CH₃⁸⁺ as a zigzag: a lower bound from the local energy, built term by term

An electron moves around these fixed nuclei, with positions (x, y, z) in bohr:
  1: charge 6 at (0.014, 0.005, 0)
  2: charge 1 at (−0.436, −0.403, 0)
  3: charge 1 at (−1.036, −0.103, 0)
  4: charge 1 at (−1.486, −0.511, 0)
E is the ground-state energy. In atomic units, without the constant repulsion between the nuclei, H = −∇²/2 + V, where V is the sum over the nuclei of −(charge)/(distance from the nucleus). Write Δ for ∇².
A variational calculation with many Gaussians gives E ≈ −21.248 (computed). The task is to prove a lower bound without a basis set.

Terms that are alike share a coefficient, and are written as sums:
  Σ is over all the nuclei
  Σ_A is over nucleus 1
  Σ_B is over nucleus 2
  Σ_C is over nucleus 3
  Σ_D is over nucleus 4
  Σ_K is over the pair (1, 2), 0.61 apart
  Σ_L is over the pair (3, 4), 0.61 apart
  Σ_M is over the pair (2, 3), 0.67 apart
Inside a sum, a is the electron's distance from the first nucleus and b from the second. So |∇a| = 1 and Δa = 2/a, and c = ∇a·∇b is the cosine of the angle between the directions to the two nuclei. Also r² = x² + y² + z².

The local energy of φ = exp(−S) is
  W = Hφ/φ = V + ΔS/2 − |∇S|²/2.
For any state ψ, integration by parts gives ⟨ψ|H − W|ψ⟩ = ∫|∇ψ − ψ∇φ/φ|²/2 ≥ 0, so E ≥ inf W (Barta's inequality). Here S must be finite inside the region. It may have cusps, but no kink across a surface, which would add a delta function to W. W is concave in the coefficients of S, so optimizing them is a convex problem with one constraint for each configuration, and only a few constraints are active. Adding a multiple of f to S changes W at the rate Δf/2 − ∇S·∇f. It can raise the best bound by at most its coefficient times the sum of these rates, weighted by the active constraints' Lagrange multipliers. Limits are for ε → 0⁺. Where W diverges, the constraint is that its leading coefficient is not negative, and the rates are those of that coefficient. The rates use the printed coefficients. Multipliers and optimized values are only computed. The multipliers add up to 1, apart from those where W diverges, and negligible ones are left out. “Proved” means that W ≥ the bound was verified for all configurations by interval arithmetic on boxes, with 1/r as a coordinate far away, and with each pole bounded through its coefficient. Proved bounds are rounded down, and the gaps and their percentages come from the bounds and E as printed.

Start with S = α Σ_A(a) + β Σ_B(a) + γ Σ_C(a) + δ Σ_D(a), a product of orbitals on all the nuclei. W's poles at the nuclei must not be negative, so α ≥ 6, β ≥ 1, γ ≥ 1 and δ ≥ 1. But far away all the ∇a are parallel, so |∇S|² tends to at least 81, and the best bound is only −81/2. S needs each cusp only near its own nucleus.

Each new term comes from a scan of simple ones, with additive constants sized from the variational calculation. Every candidate in turn is added, with all the coefficients roughly optimized, and one is picked by how close its bound comes to the computed E, with a penalty for a long formula. The other candidates shown are sampled afterwards, favouring those that gain, but leaving out any that beat it or nearly tie. Pairs of the candidates shown are tried too, though some may be skipped. A pair is kept only if it looks clearly better than those tried that include the term picked and have no tiny coefficient. The search also tries dropping a term that it added earlier. These tries are reported only when they are adopted.

Round 1. About 380 candidates are tried for a term ηf, including these:
  f = ln(1.5 Σ_A(exp(−6a)) + Σ_B(exp(−6a)) + Σ_C(exp(−6a)) + Σ_D(exp(−6a))).
  f = ln(10 Σ_A(exp(−3a)) + Σ_B(exp(−3a)) + Σ_C(exp(−3a)) + Σ_D(exp(−3a))).
  f = Σ_L(1/(a + b)), Δf = Σ_L(−2/(a(a + b)²) − 2/(b(a + b)²) + 4(1 + c)/(a + b)³).
  f = y²/(0.01 + r²)², Δf = 2/(0.01 + r²)² − 28y²/(0.01 + r²)³ + 24r²y²/(0.01 + r²)⁴.
With all the coefficients optimized again:
  f | best η | bound
  ln(1.5 Σ_A(exp(−6a)) + Σ_B(exp(−6a)) + Σ_C(exp(−6a)) + Σ_D(exp(−6a))) | −0.19 | −21.65
  ln(10 Σ_A(exp(−3a)) + Σ_B(exp(−3a)) + Σ_C(exp(−3a)) + Σ_D(exp(−3a))) | −0.99 | −21.42
  Σ_L(1/(a + b)) | −0.94 | −38.36
  y²/(0.01 + r²)² | no gain (meaning under about 1% of what is left to gain)
Keep ln(10 Σ_A(exp(−3a)) + Σ_B(exp(−3a)) + Σ_C(exp(−3a)) + Σ_D(exp(−3a))), so that S = α Σ_A(a) + β Σ_B(a) + γ Σ_C(a) + δ Σ_D(a) + η ln(10 Σ_A(exp(−3a)) + Σ_B(exp(−3a)) + Σ_C(exp(−3a)) + Σ_D(exp(−3a))).
With η = −1, δ = 0.05, γ = 0, β = 0.02 and α = 3.093, E ≥ −21.428 is proved, which leaves a gap of 0.18 to the computed E.
At the optimum, the active constraints are:
  (1) (−0.15, −0.06, 0.22), 0.28 from nucleus 1: multiplier 0.62
  (2) (0.11, 0.04, 0), 0.10 from nucleus 1: multiplier 0.38

Round 2. About 380 candidates are tried for a term ζf, including these:
  f = Σ_K(a/(0.5 + b)), Δf = Σ_K(2/(a(0.5 + b)) − 2a/(b(0.5 + b)²) − 2c/(0.5 + b)² + 2a/(0.5 + b)³).
  f = ln(Σ(1/(0.1 + a)²)), for which, with m for the sum, ∇m = Σ((−2/(0.1 + a)³)∇a), Δm = Σ(6/(0.1 + a)⁴ − 4/(a(0.1 + a)³)) and Δf = Δm/m − |∇m|²/m².
  f = Σ_K(ln(a + b)), Δf = Σ_K(2/(a(a + b)) + 2/(b(a + b)) − 2(1 + c)/(a + b)²).
  f = Σ_C(a²/(0.2 + a)), Δf = Σ_C(6/(0.2 + a) − 6a/(0.2 + a)² + 2a²/(0.2 + a)³).
With all the coefficients optimized again:
  f | rates at (1), (2) | weighted sum | best ζ | bound
  Σ_K(a/(0.5 + b)) | −2.6, 2.7 | −0.59 | −0.20 | −21.347
  ln(Σ(1/(0.1 + a)²)) | 15, −6.7 | 6.8 | 0.0031 | −21.407
  Σ_K(ln(a + b)) | −0.94, −4.0 | −2.1 | −0.050 | −21.339
  Σ_C(a²/(0.2 + a)) | 3.09, −5.01 | 0.012 | no gain
Keep Σ_K(ln(a + b)), so that S = α Σ_A(a) + β Σ_B(a) + γ Σ_C(a) + δ Σ_D(a) + η ln(10 Σ_A(exp(−3a)) + Σ_B(exp(−3a)) + Σ_C(exp(−3a)) + Σ_D(exp(−3a))) + ζ Σ_K(ln(a + b)).
With ζ = −0.05, η = −1, δ = 0.01, γ = 0.03, β = 0.107 and α = 3.15, E ≥ −21.349 is proved, which leaves a gap of 0.10.
At the optimum, the active constraints are:
  (1) (−0.19, 0.11, 0.33), 0.40 from nucleus 1: multiplier 0.41
  (2) (0.115, 0.047, 0), 0.11 from nucleus 1: multiplier 0.33
  (3) (−0.11, −0.16, 0), 0.21 from nucleus 1: multiplier 0.26
  (4) (0.014 + ε, 0.005, 0), on nucleus 1: εW → α − 2.94η + 1.65ζ − 6 (to three digits), multiplier 0.6

Round 3. About 370 candidates are tried for a term κf, including these:
  f = Σ_K(b/(0.5 + a)), Δf = Σ_K(2/(b(0.5 + a)) − 2b/(a(0.5 + a)²) − 2c/(0.5 + a)² + 2b/(0.5 + a)³).
  f = ln(Σ_A(exp(−6a)) + Σ_B(exp(−6a)) + Σ_C(exp(−6a)) + 30 Σ_D(exp(−6a))).
  f = Σ_K((a − b)²), Δf = Σ_K(12 − 4a/b − 4b/a − 4c).
  f = ln(Σ_A(exp(−5a)) + 0.5 Σ_B(exp(−5a)) + Σ_C(exp(−5a)) + Σ_D(exp(−5a))).
  f = Σ_K((a − b)⁴), Δf = Σ_K(8(a − b)³/a − 8(a − b)³/b + 24(1 − c)(a − b)²).
  f = ln(Σ(exp(−12a))), for which, with m for the sum, ∇m = Σ((−12 exp(−12a))∇a), Δm = Σ((144 − 24/a) exp(−12a)) and Δf = Δm/m − |∇m|²/m².
  f = Σ_M((a − b)³), Δf = Σ_M(−6a²/b + 30a + 6b²/a − 30b − 12ac + 12bc).
With all the coefficients optimized again:
  f | rates at (1), (2), (3), (4) | weighted sum | best κ | bound
  Σ_K(b/(0.5 + a)) | 1.8, −13, 15, −2.4 | −1.1 | −0.014 | −21.329
  ln(Σ_A(exp(−6a)) + Σ_B(exp(−6a)) + Σ_C(exp(−6a)) + 30 Σ_D(exp(−6a))) | 21.6, −16.4, 5.41, −5.82 | 1.4 | 0.029 | −21.314
  Σ_K((a − b)²) | 2.3, −8.9, 7.4, −1.2 | −0.79 | −0.023 | −21.325
  ln(Σ_A(exp(−5a)) + 0.5 Σ_B(exp(−5a)) + Σ_C(exp(−5a)) + Σ_D(exp(−5a))) | 17.4, −13.7, 3.81, −4.86 | 0.69 | 0.083 | −21.306
  Σ_K((a − b)⁴) | 0.60, −6.3, 1.2, −0.90 | −2.1 | −0.014 | −21.318
  ln(Σ(exp(−12a))) | 44, −36, 23, −12 | 4.9 | 0.0049 | −21.325
  Σ_M((a − b)³) | −1.1, −0.054, 2.3, 0 | 0.13 | no gain
Keep ln(Σ_A(exp(−5a)) + 0.5 Σ_B(exp(−5a)) + Σ_C(exp(−5a)) + Σ_D(exp(−5a))), so that S = α Σ_A(a) + β Σ_B(a) + γ Σ_C(a) + δ Σ_D(a) + η ln(10 Σ_A(exp(−3a)) + Σ_B(exp(−3a)) + Σ_C(exp(−3a)) + Σ_D(exp(−3a))) + ζ Σ_K(ln(a + b)) + κ ln(Σ_A(exp(−5a)) + 0.5 Σ_B(exp(−5a)) + Σ_C(exp(−5a)) + Σ_D(exp(−5a))).
With κ = 0.08, ζ = −0.05, η = −1.4, δ = 0, γ = 0.025, β = 0.1 and α = 2.359, E ≥ −21.311 is proved, which leaves a gap of 0.063.
At the optimum, the active constraints are:
  (1) (−0.13, 0.15, 0.27), 0.34 from nucleus 1: multiplier 0.51
  (2) (0.11, 0.02, 0), 0.097 from nucleus 1: multiplier 0.25
  (3) (−0.04, −0.12, 0), 0.14 from nucleus 1: multiplier 0.18
  (4) (−0.22, −0.27, 0), 0.25 from nucleus 2: multiplier 0.06
  (5) (0.014 + ε, 0.005, 0), on nucleus 1: εW → α − 2.94η + 1.65ζ − 4.86κ − 6 (to three digits), multiplier 0.36

Round 4. About 370 candidates are tried for a term νf, including these:
  f = Σ_B(ln(0.2 + a)), Δf = Σ_B(2/(a(0.2 + a)) − 1/(0.2 + a)²).
  f = ln(Σ(a)), for which, with m for the sum, ∇m = Σ((1)∇a), Δm = Σ(2/a) and Δf = Δm/m − |∇m|²/m².
  f = Σ_C(ln(0.05 + a)), Δf = Σ_C(2/(a(0.05 + a)) − 1/(0.05 + a)²).
One more from the sample is left out, because its weighted sum of rates is unreliable.
With all the coefficients optimized again:
  f | rates at (1), (2), (3), (4), (5) | weighted sum | best ν | bound
  Σ_B(ln(0.2 + a)) | −2.38, −5.07, 9.08, 17.2, 0 | 0.19 | 0.022 | −21.303
  ln(Σ(a)) | −1.14, −3.49, 4.78, 5.07, 0.308 | −0.18 | −0.12 | −21.291
  Σ_C(ln(0.05 + a)) | 0.69, −4.7, 2.5, 3.4, 0 | −0.17 | −0.056 | −21.297
Keep ln(Σ(a)), so that S = α Σ_A(a) + β Σ_B(a) + γ Σ_C(a) + δ Σ_D(a) + η ln(10 Σ_A(exp(−3a)) + Σ_B(exp(−3a)) + Σ_C(exp(−3a)) + Σ_D(exp(−3a))) + ζ Σ_K(ln(a + b)) + κ ln(Σ_A(exp(−5a)) + 0.5 Σ_B(exp(−5a)) + Σ_C(exp(−5a)) + Σ_D(exp(−5a))) + ν ln(Σ(a)).
With ν = −0.1, κ = 0.1, ζ = −0.037, η = −1.56, δ = −0.01, γ = 0.074, β = 0.125 and α = 1.996, E ≥ −21.296 is proved, which leaves a gap of 0.048.
At the optimum, the active constraints are:
  (1) (0.15, 0.07, 0), 0.15 from nucleus 1: multiplier 0.3792
  (2) (−0.1, −0.05, 0), 0.13 from nucleus 1: multiplier 0.24
  (3) (−0.1, 0.07, 0.28), 0.31 from nucleus 1: multiplier 0.24
  (4) (−0.21, −0.32, 0.34), 0.42 from nucleus 2: multiplier 0.14
  (5) (−0.29, −0.18, 0), 0.27 from nucleus 2: multiplier 0.0008
  (6) (0.014 + ε, 0.005, 0), on nucleus 1: εW → α − 2.94η + 1.65ζ − 4.86κ + 0.308ν − 6 (to three digits), multiplier 0.5

Round 5. About 370 candidates are tried for a term τf, including these:
  f = Σ_A(1/(0.05 + a²)), Δf = Σ_A(8a²/(0.05 + a²)³ − 6/(0.05 + a²)²).
  f = Σ_C(ln(0.05 + a)).
  f = Σ_L((a − b)²/(a + b)²), Δf = Σ_L(4(a − b)/(a(a + b)²) − 4(a − b)/(b(a + b)²) + 4(1 − c)/(a + b)² − 4(a − b)²/(a(a + b)³) − 4(a − b)²/(b(a + b)³) + 12(1 + c)(a − b)²/(a + b)⁴).
  f = Σ_A(1/(0.01 + a²)), Δf = Σ_A(8a²/(0.01 + a²)³ − 6/(0.01 + a²)²).
  f = ln(30 Σ_A(exp(−8a)) + Σ_B(exp(−8a)) + Σ_C(exp(−8a)) + Σ_D(exp(−8a))).
  f = ln(Σ_A(exp(−3a)) + Σ_B(exp(−3a)) + Σ_C(exp(−3a)) + 30 Σ_D(exp(−3a))).
One more from the sample is left out, because its weighted sum of rates is unreliable.
With all the coefficients optimized again:
  f | rates at (1), (2), (3), (4), (5), (6) | weighted sum | best τ | bound
  Σ_A(1/(0.05 + a²)) | 21, −130, 160, 61, 120, 0 | 24 | no gain
  Σ_C(ln(0.05 + a)) | −4.4, 6.0, 0.64, 0.16, 6.2, 0 | −0.048 | −0.026 | −21.291
  Σ_L((a − b)²/(a + b)²) | 0.23, −0.40, −0.012, 0.28, −0.41, 0 | 0.027 | 0.11 | −21.290
  Σ_A(1/(0.01 + a²)) | 1500, 1400, 390, 86, 240, 0 | 1000 | 0.0000029 | −21.289
  ln(30 Σ_A(exp(−8a)) + Σ_B(exp(−8a)) + Σ_C(exp(−8a)) + Σ_D(exp(−8a))) | −3.68, −17.0, 22.2, 31.3, 21.3, −8.00 | 0.25 | 0.042 | −21.284
  ln(Σ_A(exp(−3a)) + Σ_B(exp(−3a)) + Σ_C(exp(−3a)) + 30 Σ_D(exp(−3a))) | 4.1, −8.8, 5.1, −0.081, −11, −2.1 | −0.40 | −0.030 | −21.282
Keep ln(Σ_A(exp(−3a)) + Σ_B(exp(−3a)) + Σ_C(exp(−3a)) + 30 Σ_D(exp(−3a))), so that S = α Σ_A(a) + β Σ_B(a) + γ Σ_C(a) + δ Σ_D(a) + η ln(10 Σ_A(exp(−3a)) + Σ_B(exp(−3a)) + Σ_C(exp(−3a)) + Σ_D(exp(−3a))) + ζ Σ_K(ln(a + b)) + κ ln(Σ_A(exp(−5a)) + 0.5 Σ_B(exp(−5a)) + Σ_C(exp(−5a)) + Σ_D(exp(−5a))) + ν ln(Σ(a)) + τ ln(Σ_A(exp(−3a)) + Σ_B(exp(−3a)) + Σ_C(exp(−3a)) + 30 Σ_D(exp(−3a))).
With τ = −0.03, ν = −0.16, κ = 0.06, ζ = −0.03, η = −1.135, δ = −0.05, γ = 0.12, β = 0.1563 and α = 2.995, E ≥ −21.287 is proved, which leaves a gap of 0.039.

In all, S = 2.995 Σ_A(a) + 0.1563 Σ_B(a) + 0.12 Σ_C(a) − 0.05 Σ_D(a) − 1.135 ln(10 Σ_A(exp(−3a)) + Σ_B(exp(−3a)) + Σ_C(exp(−3a)) + Σ_D(exp(−3a))) − 0.03 Σ_K(ln(a + b)) + 0.06 ln(Σ_A(exp(−5a)) + 0.5 Σ_B(exp(−5a)) + Σ_C(exp(−5a)) + Σ_D(exp(−5a))) − 0.16 ln(Σ(a)) − 0.03 ln(Σ_A(exp(−3a)) + Σ_B(exp(−3a)) + Σ_C(exp(−3a)) + 30 Σ_D(exp(−3a)))
gives E ≥ −21.287. The gap is 0.18% of the binding energy, −E.